Quenched free energy of a disordered frustrated Ising chain

Ising spins ± sit on an infinite chain. A step adds a spin, with weight x if it equals the last one, times y if it differs from the one before that. Steps are independently of type A with x = 3 or B with x = 1, with probabilities 4/5 and 1/5, and y = 3 throughout. Bound γ = lim ⟨ln Z⟩/N = −βf per step.

Bounds are rounded outwards (lower ones down, upper ones up), and the gaps between them come from the printed numbers.

The state is the last two spins, equal or not. From the old state (row) to the new (column), the transfer matrices are A = [3 3; 9 1] and B = [1 3; 3 1].

By Jensen, averaging Z itself bounds γ from above: (4/5)A + (1/5)B = [13 15; 39 5]/5 has the characteristic polynomial 5λ² − 18λ − 104 and top eigenvalue (9 + √601)/5 ≈ 6.7031, so γ ≤ 1.9026. Multiplying each type's matrix by some c > 0 only adds ⟨ln c⟩ to γ, but can improve this annealed bound (Morita). Annealing shifts the types' frequencies to 0.872 and 0.128, and c = (3, 5) counters that. It gives [41 51; 123 17]/5, with eigenvalue (29 + 3√713)/5 ≈ 21.8212, and subtracting (4/5) ln 3 + (1/5) ln 5 leaves γ ≤ 1.8822. Such weights on runs of 2, 3 and 4 steps give 1.881784, 1.881737 and 1.8817275. From below, ln Z is convex in the entries' logarithms, so each entry may be replaced by its geometric mean: [2.408 3; 7.225 1] has eigenvalue 6.4126, and γ ≥ 1.8582.

End the product of matrices with the column e = (2, 3), which doesn't change γ. A step M after the k steps W multiplies Z by a weighted mean of the ratios of WMe's components to We's, whatever came earlier. So the mean logarithms of the least and greatest ratio bound γ.
k = 0: Ae = (15, 21): 7 to 15/2; Be = (11, 9): 3 to 11/2. So (4/5) ln 7 + (1/5) ln 3 ≤ γ ≤ (4/5) ln(15/2) + (1/5) ln(11/2), or 1.776 ≤ γ ≤ 1.953.
k = 1: AAe = (108, 156): 36/5 to 52/7; ABe = (60, 108): 4 to 36/7; BAe = (78, 66): 78/11 to 22/3; BBe = (38, 42): 38/11 to 14/3. So (16/25) ln(36/5) + (4/25) ln 4 + (4/25) ln(78/11) + (1/25) ln(38/11) ≤ γ ≤ (16/25) ln(52/7) + (4/25) ln(36/7) + (4/25) ln(22/3) + (1/25) ln(14/3), or 1.848 ≤ γ ≤ 1.926.
k = 2: AAAe = (792, 1128): 94/13 to 22/3; AABe = (504, 648): 54/13 to 14/3; ABAe = (432, 768): 64/9 to 36/5; ABBe = (240, 384): 32/9 to 4; BAAe = (576, 480): 80/11 to 96/13; BABe = (384, 288): 48/11 to 64/13; BBAe = (276, 300): 50/7 to 138/19; BBBe = (164, 156): 26/7 to 82/19. So 1.861 ≤ γ ≤ 1.897.
k = 3: AAAAe = (5760, 8256): 80/11 to 344/47; AAABe = (3456, 5184): 48/11 to 216/47; AABAe = (3600, 4656): 50/7 to 194/27; AABBe = (1872, 2544): 26/7 to 106/27; ABAAe = (3168, 5664): 22/3 to 59/8; ABABe = (2016, 3744): 14/3 to 39/8; ABBAe = (1728, 2784): 36/5 to 29/4; ABBBe = (960, 1632): 4 to 17/4; BAAAe = (4176, 3504): 29/4 to 73/10; BAABe = (2448, 2160): 17/4 to 9/2; BABAe = (2736, 2064): 57/8 to 43/6; BABBe = (1392, 1104): 29/8 to 23/6; BBAAe = (2016, 2208): 168/23 to 184/25; BBABe = (1248, 1440): 104/23 to 24/5; BBBAe = (1176, 1128): 294/41 to 94/13; BBBBe = (632, 648): 158/41 to 54/13. So 1.875 ≤ γ ≤ 1.891.

Gaps are relative to the plain annealed bound's excess over the last row's midpoint, 0.0209.
k | sequences | γ ≥ | γ ≤ | gap | time
3 | 16 | 1.875 | 1.891 | 77% | <0.01 s
4 | 32 | 1.8776 | 1.8847 | 34% | <0.01 s
5 | 64 | 1.8803 | 1.8836 | 16% | <0.01 s
6 | 128 | 1.8809 | 1.8824 | 7.2% | <0.01 s
7 | 256 | 1.88145 | 1.88209 | 3.1% | <0.01 s
8 | 512 | 1.88156 | 1.88185 | 1.4% | <0.01 s
10 | 2,048 | 1.881692 | 1.881749 | 0.27% | <0.01 s
12 | 8,192 | 1.881718 | 1.881730 | 0.057% | 0.05 s
14 | 32,768 | 1.8817238 | 1.8817261 | 0.011% | 0.2 s
16 | 131,072 | 1.88172486 | 1.88172532 | 0.0022% | 0.7 s

The periodic chain AABAA = [6912 4224; 9216 5248] grows at 1.8847 per step, above γ. Long pure stretches, with eigenvalues 2 + 2√7 and 4, give 1.8666, below γ.